Model of an ion on its third red and first blue sidebands with a Kerr term: which of two sectors lies lower

A doublet (σz = ±1, σ₊ = σ₋† = |↑⟩⟨↓|) couples to an untruncated oscillator a. In units of a's quantum,
H = a†a + σz + 0.2a†²a² + 0.1(a³σ₊ + a†³σ₋) + 0.6(a†σ₊ + aσ₋).
E₁ is the lowest energy among the states that H connects to |0,↓⟩ (no quanta), and E₂ the same for |1,↓⟩. Enclose E₂ − E₁.

Bounds, which may include a small safety margin, are rounded outwards (lower ones down, upper ones up), and pivots are rounded down. Gaps come from the printed numbers.

First sector. a³σ₊ annihilates |0,↓⟩, and a†σ₊ and a†³σ₋ alternately generate |0,↓⟩, |1,↑⟩, |4,↓⟩, |5,↑⟩, |8,↓⟩, …. In this chain d(n) = ⟨n|H|n⟩ and β(n) = ⟨n−1|H|n⟩², counting sites from 0.
|4j,↓⟩: d(2j) = 4j − 1 + 0.2(4j)(4j−1) = 3.2j² + 3.2j − 1, β(2j) = 0.01(4j)(4j−1)(4j−2).
|4j+1,↑⟩: d(2j+1) = (4j+1) + 1 + 0.2(4j+1)(4j) = 3.2j² + 4.8j + 2, β(2j+1) = 0.36(4j+1).
Thus d = −1, 2, 5.4, 10, 18.2, 24.4, 37.4, 45.2, … and β = 0, 0.36, 0.24, 1.8, 3.36, 3.24, 13.2, 4.68, ….

Second sector. a³σ₊ annihilates |1,↓⟩, and a†σ₊ and a†³σ₋ alternately generate |1,↓⟩, |2,↑⟩, |5,↓⟩, |6,↑⟩, |9,↓⟩, ….
|4j+1,↓⟩: d(2j) = (4j+1) − 1 + 0.2(4j+1)(4j) = 3.2j² + 4.8j, β(2j) = 0.01(4j+1)(4j)(4j−1).
|4j+2,↑⟩: d(2j+1) = (4j+2) + 1 + 0.2(4j+2)(4j+1) = 3.2j² + 6.4j + 3.4, β(2j+1) = 0.36(4j+2).
Thus d = 0, 3.4, 8, 13, 22.4, 29, 43.2, 51.4, … and β = 0, 0.72, 0.6, 2.16, 5.04, 3.6, 17.16, 5.04, ….

In the first sector, ψ = (10, −2) has Σψ² = 104 and Σdψ² = −100 + 8 = −92, and the links subtract 2(20√0.36) ≥ 24, so ⟨H⟩ ≤ (−92 − 24)/104 ≤ −1.115. For any weight q > 0, a link can lower the energy by at most qψ(n)² + (β/q)ψ(n−1)², by a completed square. So H ≥ diag R, with R(n) = d(n) − q(n) − β(n+1)/q(n+1) and q(0) = 0. In the second sector, q(2j) = 0.2(4j+1)(4j) and q(2j+1) = 2(4j+2) give
R(2j) = 3.2j² + 4.8j − 0.2(4j+1)(4j) − 0.18 = 4j − 0.18,
R(2j+1) = 3.2j² + 6.4j + 3.4 − 2(4j+2) − 0.05(4j+3) = 3.2j² − 1.8j − 0.75.
Beyond site 3, R(n) ≥ R(4) = 7.82 ≥ x = −0.205, so there the pivots of H − x, eliminated inwards by p(n) = d(n) − x − β(n+1)/p(n+1), are at least q(n). From q(4) = 14.4, rounding down:
p(3): 13.205 − 5.04/14.4 → 12.855
p(2): 8.205 − 2.16/12.855 → 8.036
p(1): 3.605 − 0.6/8.036 → 3.53
p(0): 0.205 − 0.72/3.53 → 0.001
All are positive, so E₂ ≥ −0.205 > −1.115 ≥ E₁.

Conversely, for E₂, ψ = (50, −12, 1) has Σψ² = 2645 and Σdψ² = 489.6 + 8 = 497.6, and the links subtract 2(600√0.72 + 12√0.6) ≥ 1036.8, so ⟨H⟩ ≤ (497.6 − 1036.8)/2645 ≤ −0.203. For E₁, q(2j) = 0.2(4j)(4j−1) and q(2j+1) = 2(4j+1) give
R(2j) = 3.2j² + 3.2j − 1 − 0.2(4j)(4j−1) − 0.18 = 4j − 1.18,
R(2j+1) = 3.2j² + 4.8j + 2 − 2(4j+1) − 0.05(4j+2) = 3.2j² − 3.4j − 0.1.
Beyond site 3, R(n) ≥ R(5) = 5.9 ≥ x = −1.118, and from q(4) = 11.2:
p(3): 11.118 − 3.36/11.2 → 10.818
p(2): 6.518 − 1.8/10.818 → 6.351
p(1): 3.118 − 0.24/6.351 → 3.08
p(0): 0.118 − 0.36/3.08 → 0.001
Hence 0.91 ≤ E₂ − E₁ ≤ −0.203 + 1.118 = 0.915.

With more digits, and the two gaps' sum relative to the splitting of about 0.913:
last site kept | E₁ | E₂ | both gaps/splitting | decided | time
1 | [−1.1193, −1.1155] | [−0.2083, −0.1999] | 0.013 | yes | 9 ms
2 | [−1.116920, −1.116881] | [−0.204011, −0.203920] | 1.4e-4 | yes | 10 ms
3 | [−1.11691637, −1.11691538] | [−0.2040042, −0.2040019] | 3.6e-6 | yes | 9 ms
So 0.9129111 ≤ E₂ − E₁ ≤ 0.9129145 from the last row, against 1 without the coupling. The last row's upper states have ⟨a†a⟩ ≈ 0.0375 and ⟨σz⟩ ≈ −0.927, against ⟨a†a⟩ ≈ 1.06 and ⟨σz⟩ ≈ −0.891 (uncertified).

With the couplings scaled by λ:
λ | E₂ − E₁
0.25 | [0.994, 0.995]
0.5 | [0.977, 0.978]
0.75 | [0.949, 0.950]
1 | [0.912, 0.913]
1.25 | [0.867, 0.868]
1.5 | [0.814, 0.815]
2 | [0.690, 0.691]